Choosing moments to bound the energy of a 16-site piece of the square lattice in the Hubbard model

The sites, with one orbital each, lie on a square grid:

 1   2   3
 4   5   6   7   8   9
            10  11  12  13
            14      15  16

The 20 nearest-neighbour bonds are 1–2–3, 4–5–6–7–8–9, 10–11–12–13, 15–16, 1–4, 2–5, 3–6, 7–10, 8–11, 9–12, 10–14, 12–15 and 13–16. The Hamiltonian is H = −t Σ hᵢⱼ + U Σ nᵢ↑nᵢ↓, where hᵢⱼ = Σσ (c†ᵢσ cⱼσ + h.c.) hops along a bond. Here t = 1 and U = 6, so energies are in units of t.

E₀ is the lowest energy of this finite lattice model with 16 electrons. Which of nine families of constraints raise a lower bound on it most cheaply?

Bounds are rounded outwards (lower ones down, upper ones up). Unless stated otherwise, gaps and percentages come from the printed numbers.

The one-electron levels are ±2.728, ±2.444, ±1.927, ±1.166, ±1.051, ±0.582, ±0.267 and 0 (twice), so 16 free electrons leave an open shell, with two in the two orbitals at 0, at a total of −20.33. With the interaction, the best determinant found, with Sᶻ = 1, gives E₀ ≤ −6.208, and a matrix-product state of bond dimension 200 gives E₀ ≤ −7.434. Their difference, 1.226, serves as the correlation energy.

A ground state makes the matrix ⟨A†B⟩ positive semidefinite for A, B in any list of operators, and has ⟨A†(Σnᵢ − 16)⟩ = 0, so the least ⟨H⟩ under these conditions is a lower bound. The first list has 1, cᵢσ, nᵢ, nᵢ↑nᵢ↓, cᵢ↑cᵢ↓, the spins Sᵢ and their adjoints. Averaging over spin rotations, particle–hole conjugation and the symmetry (13↔15) leaves 495 unknown moments, and the bound is −20.330, which up to rounding is no better than dropping the interaction. No state has the optimal moments found. They make site 2 empty, single and double with probabilities p₀ = 0.000, p₁ = 1.000 and p₂ = 0.000, for which Cauchy–Schwarz limits √(⟨h₁₂⟩² + ⟨h₂₃⟩² + ⟨h₂₅⟩²) to √(8p₁)(√p₀ + √p₂) = 0.00, yet they have √(1.298² + 1.475² + 0.114²) = 1.97.

At site 2 the equations of motion are
  [c₂↑, H] = −c₁↑ − c₃↑ − c₅↑ + 6n₂↓c₂↑,
  [n₂↓c₂↑, H] = 6n₂↓c₂↑ − (n₂↓c₁↑ − S⁻₂c₁↓ + c†₁↓c₂↑c₂↓) − (n₂↓c₃↑ − S⁻₂c₃↓ + c†₃↓c₂↑c₂↓) − (n₂↓c₅↑ − S⁻₂c₅↓ + c†₅↓c₂↑c₂↓).
They suggest some of these nine candidates, each taken together with adjoints, spin-rotated images and i ↔ j:
- Hubbard operators: nᵢ↓cᵢ↑ on the 16 sites
- bond hops: c†ᵢσ cⱼσ′ on the 20 bonds
- spin-dressed electrons: Sᶻᵢcⱼ↑ + S⁻ᵢcⱼ↓ on the 20 bonds
- charge-dressed electrons: nᵢcⱼ↑ on the 20 bonds
- spin-3/2 operators: S⁺ᵢcⱼ↓ on the 20 bonds
- electron triples: cᵢ↑cᵢ↓cⱼ↑ on the 20 bonds
- distant spin dressings: Sᶻᵢcₖ↑ + S⁻ᵢcₖ↓ on the 24 pairs i, k two bonds apart
- two-site density matrices: ρ ⪰ 0 on the 20 bonds
- three-site density matrices: ρ ⪰ 0 on the 34 connected triples

Each round tries every candidate left. The table gives the share of the remaining gap that it closes, and in brackets the moments that it adds. Of those that close at least 2% and a third of the round's largest share, the best per added moment is kept. A row ends when its family is kept. We stop after five rounds. Figures for sets whose bounds aren't printed use unrounded values.

candidate | round 1 | round 2 | round 3 | round 4 | round 5
Hubbard operators | 83% (155) | 76% (137)
bond hops | 68% (820) | 54% (820) | 0.1% (820) | 12% (789) | 0% (789)
spin-dressed electrons | 0% (535) | 33% (517) | 56% (753)
charge-dressed electrons | 62% (535) | 45% (517) | 12% (753) | 2% (1253) | 2% (1253)
spin-3/2 operators | 0% (359) | 11% (341) | 0% (341) | 32% (250)
electron triples | 0% (359) | 9% (341) | 0% (341) | 0% (341) | 0% (341)
distant spin dressings | 0% (691) | 17% (691) | 35% (967) | 51% (1631) | 28% (1547)
two-site density matrices | 32% (18)
three-site density matrices | 66% (1091) | 50% (1073) | 23% (1030) | 42% (879) | 14% (879)

round | added | moments | largest block | seconds for the kept set | E₀ ≥ | gap/correlation energy
1 | two-site density matrices | 513 | 16 | 0.3 | −16.241 | 718%
2 | Hubbard operators | 650 | 30 | 0.4 | −9.573 | 174%
3 | spin-dressed electrons | 1403 | 66 | 1.6 | −8.375 | 77%
4 | spin-3/2 operators | 1653 | 66 | 1.9 | −8.070 | 52%
5 | distant spin dressings | 3200 | 109 | 11 | −7.892 | 37%

The spin-dressed electrons work together with the two-site density matrices: they raise the bound by under 0.001 in round 1, but by 2.873 in round 2. Once the Hubbard operators are in, the gain from bond hops falls from 4.781 to 0.003. Leaving one family out of the final set multiplies its gap by 1.00 (two-site density matrices), 12 (Hubbard operators), 3.1 (spin-dressed electrons), 1.00 (spin-3/2 operators) and 1.39 (distant spin dressings).

Here are some uncertified moments of the optima found, beside the symmetry-averaged trial state's. Some spin correlations are left out.

moment | round 1 | round 2 | round 5 | trial state
⟨n₁↑n₁↓⟩ | 0.035 | 0.052 | 0.054 | 0.053
⟨n₂↑n₂↓⟩ | 0.035 | 0.065 | 0.067 | 0.064
⟨n₃↑n₃↓⟩ | 0.035 | 0.050 | 0.056 | 0.054
⟨n₄↑n₄↓⟩ | 0.035 | 0.053 | 0.056 | 0.054
⟨n₅↑n₅↓⟩ | 0.035 | 0.061 | 0.066 | 0.063
⟨n₆↑n₆↓⟩ | 0.035 | 0.071 | 0.075 | 0.071
⟨n₇↑n₇↓⟩ | 0.035 | 0.067 | 0.073 | 0.068
⟨h₁₂⟩ | 1.014 | 0.779 | 0.715 | 0.676
⟨h₁₄⟩ | 1.016 | 0.844 | 0.750 | 0.755
⟨h₂₃⟩ | 1.020 | 0.807 | 0.800 | 0.737
⟨h₂₅⟩ | 0.928 | 0.600 | 0.449 | 0.464
⟨h₃₆⟩ | 0.991 | 0.776 | 0.681 | 0.679
⟨h₄₅⟩ | 1.018 | 0.793 | 0.777 | 0.709
⟨h₅₆⟩ | 0.983 | 0.725 | 0.688 | 0.640
⟨S₁·S₂⟩ | – | – | −0.351 | −0.348
⟨S₁·S₄⟩ | – | – | −0.380 | −0.418
⟨S₂·S₃⟩ | – | – | −0.392 | −0.384
⟨S₂·S₅⟩ | – | – | −0.219 | −0.263
⟨S₃·S₆⟩ | – | – | −0.286 | −0.334
⟨S₄·S₅⟩ | – | – | −0.406 | −0.373

With the multipliers checked in interval arithmetic, the families kept give −7.892 ≤ E₀ ≤ −7.434. For other values of U, here is the bracket with the first list and Hubbard operators, and the share of it that one more family closes.

U | −8 | −2 | 1 | 2 | 4 | 8 | 16
E₀ ≤ | −69.906 | −29.924 | −16.825 | −13.924 | −9.860 | −5.906 | −3.169
E₀ ≥ | −71.986 | −31.051 | −17.323 | −15.051 | −11.792 | −7.986 | −4.645
bond hops | 0% | 0% | 0% | 0% | 0% | 0% | <0.1%
spin-dressed electrons | 9% | 12% | 56% | 56% | 56% | 57% | 59%
charge-dressed electrons | 17% | 12% | 8% | 9% | 11% | 14% | 15%
spin-3/2 operators | 0% | 0% | 0% | 0% | 0% | 0% | 0%
electron triples | 0% | 0% | 0% | 0% | 0% | 0% | 0%
distant spin dressings | 6% | 26% | 54% | 47% | 40% | 30% | 18%
two-site density matrices | 0% | 0% | 0% | 0% | 0% | 0% | 0%
three-site density matrices | 25% | 18% | 21% | 18% | 20% | 25% | 29%